Certifying the spin gap of the undecapentaenyl anion in the Pariser–Parr–Pople model

The neutral parent is C₁₁H₁₃, with the SMILES [CH2]C=CC=CC=CC=CC=C. Its 11 carbons, numbered in that order, have one π orbital each, and the 10 bonds are 1–2–…–11. The Hamiltonian is H = −t Σ hᵢⱼ + U Σ nᵢ↑nᵢ↓ + Σ Vᵢⱼ(nᵢ − 1)(nⱼ − 1), where hᵢⱼ = Σσ (c†ᵢσ cⱼσ + h.c.) hops along a bond. Here t = 2.4 eV and U = 11.26 eV. The geometry is idealized as flat, with bonds of 1.4 Å and 120° angles; 1–2–3–4, 2–3–4–5, 3–4–5–6, 4–5–6–7, 5–6–7–8, 6–7–8–9, 7–8–9–10 and 8–9–10–11 are trans. The last sum has each pair of atoms once. At r Å apart, Vᵢⱼ is Ohno's form U/√(1 + (Ur/14.4)²) rounded to 0.01 eV, which at the shortest distances gives 7.59 eV at 1.40 Å, 5.25 eV at 2.425 Å and 3.67 eV at 3.704 Å.

For 12 π electrons in this finite lattice model, E(S) is the lowest energy with total spin S. Which spin lies lowest, and by how much?

Bounds are rounded outwards (lower ones down, upper ones up). Gaps and percentages come from the rounded numbers.

The Hückel levels are ±4.636, ±4.157, ±3.394, ±2.400, ±1.242 and 0 eV, so 12 free electrons close a shell below a gap of 1.242 eV. Atom by atom, the frontier orbitals are (0.41, 0, −0.41, 0, 0.41, 0, −0.41, 0, 0.41, 0, −0.41) at 0 eV and (0.39, −0.20, −0.29, 0.35, 0.11, −0.41, 0.11, 0.35, −0.29, −0.20, 0.39) at 1.242 eV. The table has the first four of the six possible spins.

S | multiplets | free electrons | E(S) ≤ (Lanczos vector)
0 | 60,984 | −31.66 | −13.661
1 | 98,010 | −30.42 | −12.706
2 | 45,375 | −26.77 | −9.804
3 | 8,470 | −20.98 | −5.263

The trial states suggest Δ = E(1) − E(0) ≈ 0.955 eV, but a positive lower bound on Δ needs a lower bound on E(1) above −13.661 eV. We minimize ⟨H⟩ over moments for which ⟨A†B⟩ is a positive semidefinite matrix, and verify the dual solution in interval arithmetic. The sector enters as ⟨A†Z⟩ = 0 for Z = Σnᵢ − 12 and the total Sᶻ − S and S⁺, which annihilate a multiplet's top state. Moments are averaged over the symmetry (1↔11, 2↔10, 3↔9, 4↔8, 5↔7). Rung 0 draws A and B from 1, cᵢσ, nᵢ, nᵢ↑nᵢ↓, cᵢ↑cᵢ↓ and the spins Sᵢ, and each later rung adds a family, all together with adjoints, spin-rotated images and i ↔ j.

rung | added | moments | seconds | E(0) ≥ | E(1) ≥ | Δ ≥ | Δ ≤
0 | – | 217 and 393 | 0.3 | −22.441 | −21.266 | −7.605 | 9.735
1 | nᵢ↓cᵢ↑ on the 11 atoms | 302 and 563 | 0.6 | −17.854 | −16.900 | −3.239 | 5.148
2 | c†ᵢσ cⱼσ′ and cᵢσ cⱼσ′ on the 10 bonds | 617 and 1395 | 5.1 | −15.099 | −14.024 | −0.363 | 2.393
3 | Sᶻᵢcⱼ↑ + S⁻ᵢcⱼ↓ on the 10 bonds | 874 and 1909 | 8.4 | −14.915 | −13.921 | −0.260 | 2.209
4 | nᵢcⱼ↑ on the 10 bonds | 1279 and 2728 | 23 | −14.545 | −13.589 | 0.072 | 1.839
5 | c†ⱼ↓cᵢ↑cᵢ↓ on the 10 bonds | 1828 and 3826 | 44 | −14.433 | −13.476 | 0.185 | 1.727

Rung 4 is the first to prove Δ > 0, and the last bracket is 161% as wide as the expected gap. For the other spins, rung 2 without the condition on S⁺ gives E(S) ≥ −11.076 eV for all S ≥ 2. So the ground state is a singlet, and these bounds put every other spin at least 0.185 eV higher. The differences of each rung's two lower bounds, 0.954, 1.075, 0.994, 0.956 and 0.957 eV from rung 1 on, are only estimates. At rung 3, a rotation-invariant mixture with only ⟨S²⟩ ≥ 2 has 874 moments and gives E(1) ≥ −14.743 eV, a loss of 0.822 eV. Keeping Sᶻ = 1 but dropping the condition on S⁺ gives −13.922 eV, a loss of 0.001 eV.

Some uncertified moments at rung 5, beside the symmetry-averaged trial states', are:

moment | S = 0, optimum | S = 0, trial | S = 1, optimum | S = 1, trial
⟨Sᶻ₁⟩ | 0.000 | 0.000 | 0.191 | 0.206
⟨Sᶻ₂⟩ | 0.000 | 0.000 | 0.0002 | −0.030
⟨Sᶻ₃⟩ | 0.000 | 0.000 | 0.123 | 0.158
⟨Sᶻ₄⟩ | 0.000 | 0.000 | 0.064 | 0.039
⟨Sᶻ₅⟩ | 0.000 | 0.000 | 0.079 | 0.086
⟨Sᶻ₆⟩ | 0.000 | 0.000 | 0.086 | 0.083
⟨h₁₂⟩ | 1.520 | 1.611 | 1.358 | 1.422
⟨h₂₃⟩ | 1.049 | 0.948 | 1.149 | 1.123
⟨h₃₄⟩ | 1.278 | 1.373 | 1.121 | 1.103
⟨h₄₅⟩ | 1.165 | 1.129 | 1.209 | 1.266
⟨h₅₆⟩ | 1.210 | 1.253 | 1.144 | 1.150
electrons per orbital at −1.242 | 1.875 | 1.901 | 1.799 | 1.904
electrons per orbital at 0.000 | 1.685 | 1.846 | 1.115 | 1.021
electrons per orbital at 1.242 | 0.342 | 0.175 | 0.922 | 0.981
electrons per orbital at 2.400 | 0.116 | 0.093 | 0.183 | 0.111

For the plain Hubbard model on the same graph, in units of t, the first rungs give these lower bounds on Δ.

model | E(0) ≤ | E(1) ≤ | difference | rung 1 | rung 2 | rung 3
Hubbard, U = 1t | −10.111 | −9.694 | 0.417 | 0.220 | 0.267 | 0.327
Hubbard, U = 2t | −7.437 | −7.091 | 0.346 | −0.217 | −0.057 | 0.099
Hubbard, U = 4t | −3.130 | −2.880 | 0.250 | −0.909 | −0.603 | −0.292